Ten quantum particles joined as a tree with five leaves: bounds from springs

Ten distinguishable particles of mass 1 move in the three-dimensional continuum at zero total momentum. They are bonded along 1–2, 1–3, 1–4, 2–5, 2–7, 2–9, 5–6, 7–8, 9–10, and H = Σpᵢ²/2mᵢ + Σ_bonds v(r), with ħ = 1. Bound the ground-state energy E for v = −1/r and v = r.

Bounds are rounded outwards (lower ones down, upper ones up), and the constants in their formulas in the safe direction. Percentages come from the printed numbers.

If the kinetic energy is at least Σap², with each p conjugate to its bond, then E is at least the sum of the lowest levels e(a) of ap² + v. The naive split divides each particle's 1/2m equally among its bonds. Any springs kr²/2 on the bonds give a split that wastes nothing: if their ground state has ⟨r²⟩ = (3/2)D on a bond, then a = kD²/2 and p = Σₗ⟨rₗ·r⟩pₗ/⟨r²⟩ (optimized Hall–Post). In the tables D, a and e are rounded down in turn, and sums count each bond of a row. For k = 1 the normal modes' z = ω² solve (z − 1)(z² − 3z + 1)²(z⁴ − 11z³ + 38z² − 44z + 10) = 0, and are 0.297, 0.382, 0.382, 1, 1.77, 2.62, 2.62, 3.49, 5.44, so Σω = ΣD ≈ 11.55.
bonds | naive a | D | a
1–2 | 1/6 + 1/8 = 7/24 | 1.17196 | 0.68674
1–3, 1–4 | 1/6 + 1/2 = 2/3 | 1.32469 | 0.87740
2–5, 2–7, 2–9 | 1/8 + 1/4 = 3/8 | 1.22336 | 0.74830
5–6, 7–8, 9–10 | 1/4 + 1/2 = 3/4 | 1.35260 | 0.91476

For v = −1/r, scaling gives e(a) = −0.25/a. The best springs obey k ∝ 1/D^(3/2), solved by iteration (0.1 s) and rounded.
bond | naive e | e at k = 1 | tuned k | D | a | e
1–2 | −0.8572 | −0.3641 | 1 | 1.2066 | 0.7279 | −0.3435
1–3 (×2) | −0.3750 | −0.2850 | 0.61 | 1.6776 | 0.8583 | −0.2913
2–5 (×3) | −0.6667 | −0.3341 | 0.86 | 1.3329 | 0.7639 | −0.3273
5–6 (×3) | −0.3334 | −0.2733 | 0.55 | 1.7996 | 0.8906 | −0.2808
Summing over bonds gives E ≥ −4.6075 (naive), −2.7563 (k = 1) and −2.7504 (tuned k). Parabolas α + 0.0284 kr²/2 that touch v lie above it, so envelope theory gives Σα + (3/2)Σω ≤ −3.6644 + 14.4930 × √0.0284, and E ≤ −1.2219. A Gaussian with variances sD has ⟨H⟩ ≤ 3.6233/s − 5.8158/√s, so E ≤ −2.3337 at s = 1.55. Write it as exp(−ρ²/4s). Any function of this hyperradius ρ sees at most −0.53679∇² − 29.371/ρ in 27 dimensions, the operator that reproduces those terms, so E ≤ −2.3773. On a tree, a product of two-body ground states has no cross terms, so E ≤ 9 e(1) ≤ −2.2500.
Thus −2.7504 ≤ E ≤ −2.3773. Relative to the best upper bound, the three splits fall short by 94%, 16% and 16%, and the envelope misses by 49%. Tuning the springs closes 2% of the gap left at k = 1.

For v = r, scaling gives e(a) ≥ 2.3381 a^(1/3). The best springs obey k ∝ 1/√D, solved by iteration (0.1 s) and rounded.
bond | naive e | e at k = 1 | tuned k | D | a | e
1–2 | 1.550 | 2.06281 | 1 | 1.17770 | 0.69348 | 2.06954
1–3 (×2) | 2.042 | 2.23835 | 0.93 | 1.37165 | 0.87486 | 2.23619
2–5 (×3) | 1.686 | 2.12269 | 0.97 | 1.24386 | 0.75038 | 2.12466
5–6 (×3) | 2.124 | 2.26968 | 0.91 | 1.41539 | 0.91151 | 2.26699
Summing over bonds gives E ≥ 17.064 (naive), 19.71662 (k = 1) and 19.71687 (tuned k). Parabolas α + 0.685 kr²/2 that touch v lie above it, so envelope theory gives Σα + (3/2)Σω ≤ 6.964 + 16.819 × √0.685, and E ≤ 20.885. A Gaussian with variances sD has ⟨H⟩ ≤ 4.20475/s + 16.5044 √s, so E ≤ 19.774 at s = 0.638. Functions of its hyperradius see at most −0.622926∇² + 3.20582 ρ in 27 dimensions, so E ≤ 19.766. On a tree, a product of two-body ground states has no cross terms, so E ≤ 9 e(1) ≤ 21.043, as e(1) ≤ 2.33811.
Thus 19.71687 ≤ E ≤ 19.766. Relative to the best upper bound, the three splits fall short by 14%, 0.25% and 0.25%, and the envelope misses by 5.7%. Tuning the springs closes under 1% of the gap left at k = 1.